Handy–Bessis bounds for the well 2x¹² + x⁶

A particle on the whole line has H = p² + V, with V = 2x¹² + x⁶ and ħ = 2m = 1. Bound the lowest level, E₀.

Bounds, including derived ones, are rounded outwards (lower ones down, upper ones up). Widths come from the printed numbers.

The lowest state has no node, so μₜ = ∫xᵗψ dx are the moments of a positive measure. For a test function h, (H − E)h = R with
  R = −h″ + (2x¹² + x⁶ − E)h.
At E = E₀, ∫Rψ dx = 0. Taking h = xᵗ for even t gives
  2μₜ₊₁₂ + μₜ₊₆ − Eμₜ − t(t − 1)μₜ₋₂ = 0
With μ₀ = 1, in terms of E, μ₂, μ₄, μ₆, μ₈ and μ₁₀,
  μ₁₂ = 0.5E − 0.5μ₆
  μ₁₄ = 1 + 0.5Eμ₂ − 0.5μ₈
  μ₁₆ = 6μ₂ + 0.5Eμ₄ − 0.5μ₁₀
  μ₁₈ = −0.25E + 15μ₄ + 0.25μ₆ + 0.5Eμ₆
  μ₂₀ = −0.5 − 0.25Eμ₂ + 28μ₆ + 0.25μ₈ + 0.5Eμ₈

Their Hankel matrix must be positive. For instance,
  μ₈μ₁₂ − μ₁₀² = 0.5Eμ₈ − μ₁₀² − 0.5μ₆μ₈ ≥ 0
  μ₁₀μ₁₄ − μ₁₂² = −0.25E² + μ₁₀ + 0.5Eμ₆ + 0.5Eμ₁₀μ₂ − 0.5μ₁₀μ₈ − 0.25μ₆² ≥ 0
Where that fails, some h has R > 0, which the integral above forbids at E₀. At E = 1,
  h = x⁴ − 6x² + 9.4
  h″ = 12x² − 12
  R = 2x¹⁶ − 12x¹⁴ + 18.8x¹² + x¹⁰ − 6x⁸ + 9.4x⁶ − x⁴ − 6x² + 2.6
R is positive, with minimum 0.39 at x ≈ ±0.714. As h > 0 too, the local energy E + R/h exceeds E, and E₀ > 1 (Barta).
At E = 2.1,
  h = x⁶ − 10x⁴ + 36x² − 35
  h″ = 30x⁴ − 120x² + 72
  R = 2x¹⁸ − 20x¹⁶ + 72x¹⁴ − 69x¹² − 10x¹⁰ + 36x⁸ − 37.1x⁶ − 9x⁴ + 44.4x² + 1.5
R is positive, with minimum 1.5 at x = 0. Here h changes sign at x ≈ ±1.23. Kept only where h < 0, so that hR < 0, the test function is a trial state of energy below E, so E₀ < 2.1.
The table has the best bounds found as more moments are used, each with an exactly checked h. Diagonalization guides the search for E. The interval's width is relative to the first excitation energy, E₁ − E₀ ≈ 4.64.

moments up to | largest parity block | E₀ | width | seconds
x¹² | 4 | ≥ −0.1 | — | 0.04
x¹⁴ | 4 | ≥ −0.1 | — | 0.03
x¹⁶ | 5 | ≥ 1.12 | — | 0.04
x²⁰ | 6 | [1.52, 1.74] | 0.047 | 0.06
x²⁴ | 7 | [1.548, 1.606] | 0.013 | 0.06
x²⁸ | 8 | [1.5881, 1.603] | 0.0032 | 0.08
x³² | 9 | [1.5887, 1.5917] | 6.5×10⁻⁴ | 0.1
x⁴⁰ | 11 | [1.59105, 1.591163] | 2.4×10⁻⁵ | 0.1

Any positive factor may multiply both the measure and the test function, which changes the recursion. With moments up to x²⁰, and factors scaled to the diagonalized state's size:

factor | E₀ | width
exp(−0.5x²) | [1.541, 1.82] | 0.060
exp(−x²) | [1.47, 1.82] | 0.075
exp(−3x²) | [1.40, 1.82] | 0.091
exp(−0.5x⁴) | [1.558, 1.73] | 0.037
exp(−x⁴) | [1.50, 1.73] | 0.050
exp(−3x⁴) | ≤ 2.7 | —

With the factor exp(−0.5x⁴),
  R = −h″ + 4x³h′ + (2x¹² − 3x⁶ + 6x² − E)h
  2μₜ₊₁₂ − 3μₜ₊₆ + 2(2t + 3)μₜ₊₂ − Eμₜ − t(t − 1)μₜ₋₂ = 0
At E = 1.54,
  h = x⁸ − 5x⁶ + 8.7x⁴ − 11.4x² + 14.75
  h′ = 8x⁷ − 30x⁵ + 34.8x³ − 22.8x
  h″ = 56x⁶ − 150x⁴ + 104.4x² − 22.8
  R = 2x²⁰ − 10x¹⁸ + 17.4x¹⁶ − 25.8x¹⁴ + 44.5x¹² + 11.9x¹⁰ − 117.34x⁸ + 98.85x⁶ − 22.998x⁴ + 1.656x² + 0.085
R is positive, with minimum 0.085 at x = 0. Also h > 0, so E₀ > 1.54.
At E = 1.63,
  h = x¹⁰ − 10x⁸ + 50x⁶ − 89x⁴ + 122x² − 151
  h′ = 10x⁹ − 80x⁷ + 300x⁵ − 356x³ + 244x
  h″ = 90x⁸ − 560x⁶ + 1500x⁴ − 1068x² + 244
  R = 2x²² − 20x²⁰ + 100x¹⁸ − 181x¹⁶ + 274x¹⁴ − 406x¹² − 114.63x¹⁰ + 1060.3x⁸ − 1026.5x⁶ + 353.07x⁴ − 36.86x² + 2.13
R is positive, with minimum 0.27 at x ≈ ±0.809. Here h changes sign at x ≈ ±1.39, so E₀ < 1.63.

moments up to | E₀ with this factor | width | seconds
x¹² | ≥ −0.1 | — | 0.03
x¹⁴ | [−0.1, 2.7] | 0.60 | 0.04
x¹⁶ | [1.0, 2.7] | 0.37 | 0.04
x²⁰ | [1.558, 1.73] | 0.037 | 0.05
x²⁴ | [1.584, 1.615] | 0.0067 | 0.06
x²⁸ | [1.5878, 1.5918] | 8.6×10⁻⁴ | 0.08
x³² | [1.59099, 1.5918] | 1.7×10⁻⁴ | 0.1
x⁴⁰ | [1.591133, 1.591154] | 4.5×10⁻⁶ | 0.2

Perturbation theory about the oscillator 36x², whose lowest state is exp(−3x²), multiplies that state by 1 + h₁ + h₂ + …, with
  h₁ = (825115x² − 8650x⁴ − 13840x⁶ − 7920x⁸ − 8448x¹⁰ − 7680x¹²)/552960
Its partial sums, of the terms as rounded, compare with the best bounds on E₀ as follows.

order | energy term | sum | (sum − nearer bound)/(E₁ − E₀)
0 and 1 | ≈ 3.0156 | 3.0156 | 0.31
2 | ≈ −0.7189 | 2.2967 | 0.15
3 | ≈ −0.3249 | 1.9718 | 0.082
4 | ≈ −0.2905 | 1.6813 | 0.019
5 | ≈ 9.9543 | 11.6356 | 2.2
6 | ≈ −2117.2573 | −2105.6217 | −450

Let E* be the lowest level for odd states. With test functions x exp(−0.5x⁴) h,
  R = −h″ + (4x³ − 2x⁻¹)h′ + (2x¹² − 3x⁶ + 10x² − E)h
  2μₜ₊₁₂ − 3μₜ₊₆ + 2(2t + 5)μₜ₊₂ − Eμₜ − t(t + 1)μₜ₋₂ = 0
  μ₁₂ = 0.5E − 5μ₂ + 1.5μ₆
  μ₁₄ = 3 + 0.5Eμ₂ − 9μ₄ + 1.5μ₈
  μ₁₆ = 10μ₂ + 0.5Eμ₄ − 13μ₆ + 1.5μ₁₀
At E = 6.17,
  h = x⁸ − 5x⁶ + 9.6x⁴ − 12.96x² + 12.58
  h′ = 8x⁷ − 30x⁵ + 38.4x³ − 25.92x
  h″ = 56x⁶ − 150x⁴ + 115.2x² − 25.92
  R = 2x²⁰ − 10x¹⁸ + 19.2x¹⁶ − 28.92x¹⁴ + 40.16x¹² + 13.2x¹⁰ − 137.29x⁸ + 170.71x⁶ − 82.512x⁴ + 13.7632x² + 0.1414
R is positive, with minimum 0.025 at x ≈ ±0.706. Also h > 0, so E* > 6.17.
At E = 6.32,
  h = x¹⁰ − 10x⁸ + 37x⁶ − 65x⁴ + 86.7x² − 83.3
  h′ = 10x⁹ − 80x⁷ + 222x⁵ − 260x³ + 173.4x
  h″ = 90x⁸ − 560x⁶ + 1110x⁴ − 780x² + 173.4
  R = 2x²² − 20x²⁰ + 74x¹⁸ − 133x¹⁶ + 203.4x¹⁴ − 227.6x¹² − 231.32x¹⁰ + 951.1x⁸ − 953.94x⁶ + 417.4x⁴ − 80.944x² + 6.256
R is positive, with minimum 0.57 at x ≈ ±0.450. Here h changes sign at x ≈ ±1.44, so E* < 6.32.
Moments up to x⁴⁰ put E* in [6.233052, 6.233113], and E* − E₀ in [4.641898, 4.641980].